How low can the lattice energy of rigid-ion CeGeO₄ be, over all crystal structures?

Ions are modelled as classical hard spheres with central point charges: Ce⁴⁺ of radius 0.95 Å, Ge⁴⁺ of radius 0.5 Å and O²⁻ of radius 1.4 Å. Two ions that don't overlap have the energy Z_i Z_j/r, with r in Å, so the unit is e²/(4πε₀ Å), about 14.4 eV. The radii only define a model, which needn't reproduce a real compound. Bound E₀, the infimum of the Ewald energy per formula unit over all periodic arrangements with the composition CeGeO₄, at any density and with any cell.

Bounds are rounded outwards (lower ones down, upper ones up), and the separate crystals' energies up. Gaps come from the printed bounds, as does the final percentage saved, which is rounded up.

Onsager spreads each charge over its ion's surface. By Newton's theorem no pair energy changes, and the total with the self-energies Z²/(2R) is a nonnegative field energy. So E₀ ≥ −(16/0.95 + 16/0.5 + 16/1.4)/2 ≈ −(16.8421 + 32 + 11.4286)/2 ≥ −30.2. Shells of like sign may overlap, since that only lowers their repulsion. So the cations' shells can grow by δ if the anions' shrink by δ. The best δ solves 16/(0.95 + δ)² + 16/(0.5 + δ)² = 16/(1.4 − δ)², and δ = 0.54 gives E₀ ≥ −(16/1.49 + 16/1.04 + 16/0.86)/2 ≈ −(10.7383 + 15.3846 + 18.6047)/2 ≥ −22.37.

The contact distances are Ce–Ce 1.9, Ce–Ge 1.45, Ce–O 2.35, Ge–Ge 1, Ge–O 1.9, O–O 2.8, and the radius ratios are 0.68 and 0.36. Each structure type (or its antitype) below has its free parameters tuned within a range and is shrunk until ions touch. Only the nearest shells are listed.
type | O around Ce | O around Ge | touching, to 0.5% | volume (Å³) | E, at most
zircon (c/a = 0.94) | 4 at 2.35, 4 at 2.61 | 4 at 1.90, 4 at 3.80 | Ce–O, Ge–O, O–O | 95.9 | −17.46
TlAlF₄ (c/a = 1.71) | 8 at 3.13, 8 at 3.92 | 6 at 1.98, 16 at 4.43 | O–O | 106 | −15.96
The first is I4₁/amd (origin choice 1) with a = 7.420 and c/a = 0.939, Ce at (0, 0, 0), Ge at (0, 0, 1/2), O at (0, 0.189, 0.316). Separate crystals, CeO₂ (fluorite type, −8.31) + GeO₂ (rutile type, −9.61), give −17.92, which is lower.
The zircon type lies 4.91 above the better smearing bound. No shells overlap in it, so all of that is field energy.

More generally, replace each pair energy by a smooth h_ij(r) that is no larger beyond contact. If the matrix of Fourier transforms ĥ_ij(k) is positive semidefinite, the sum of h over all pairs and self-pairs is a sum of squares over k, so E₀ ≥ −[h_CeCe(0) + h_GeGe(0) + 4h_OO(0)]/2. A semidefinite program takes h_ij as a Gaussian-smoothed pair energy plus a polynomial in r² times a Gaussian, and interval arithmetic verifies it. Its dual is the relaxed optimum, a set of neighbour shells (uncertified, and counted only above 0.02 neighbours) that no crystal need have. Gaps are relative to the best lattice energy found.
method | O touching Ce | O touching Ge | h_CeCe(0), h_GeGe(0), h_OO(0) | lower bound | gap | seconds (per Gaussian width)
ionic radii | – | – | 16.842, 32.000, 2.857 | −30.2 | 69% | –
shifted radii | – | – | 10.738, 15.385, 4.651 | −22.37 | 25% | –
degree 3 | 6.97 | 8.19 | 8.351, 10.961, 4.937 | −19.53 | 9.0% | 2.1
degree 7 | 6.47 | 7.29 | 8.437, 11.106, 4.608 | −18.99 | 6.0% | 3.3
degree 15 | 6.55 | 7.12 | 8.453, 11.122, 4.579 | −18.95 | 5.7% | 4.1
degree 23 | 6.55 | 7.12 | 8.454, 11.123, 4.578 | −18.95 | 5.7% | 11
So −18.95 ≤ E₀ ≤ −17.92.

nearest shells | relaxed optimum | zircon type
Ce around Ce | 6.17 at 4.10, 9.02 at 6.33 | 4 at 4.10, 8 at 6.30
Ge around Ce | 5.36 at 3.66, 7.83 at 5.86 | 2 at 3.48, 4 at 4.10
O around Ce | 6.55 at 2.35, 13.5 at 4.07 | 4 at 2.35, 4 at 2.61
Ge around Ge | 8.16 at 3.23, 1.77 at 3.90 | 4 at 4.10, 8 at 6.30
O around Ge | 7.12 at 1.90, 19 at 3.60 | 4 at 1.90, 4 at 3.80
O around O | 12.2 at 2.80, 11.6 at 4.25 | 2 at 2.80–2.81, 6 at 3.21–3.24
Without the hard cores between like charges, the bound falls to −20.04, and the optimum has O–O pairs at 2.27.

So forming CeGeO₄ from the separate crystals above can save at most 5.8% of their lattice energy.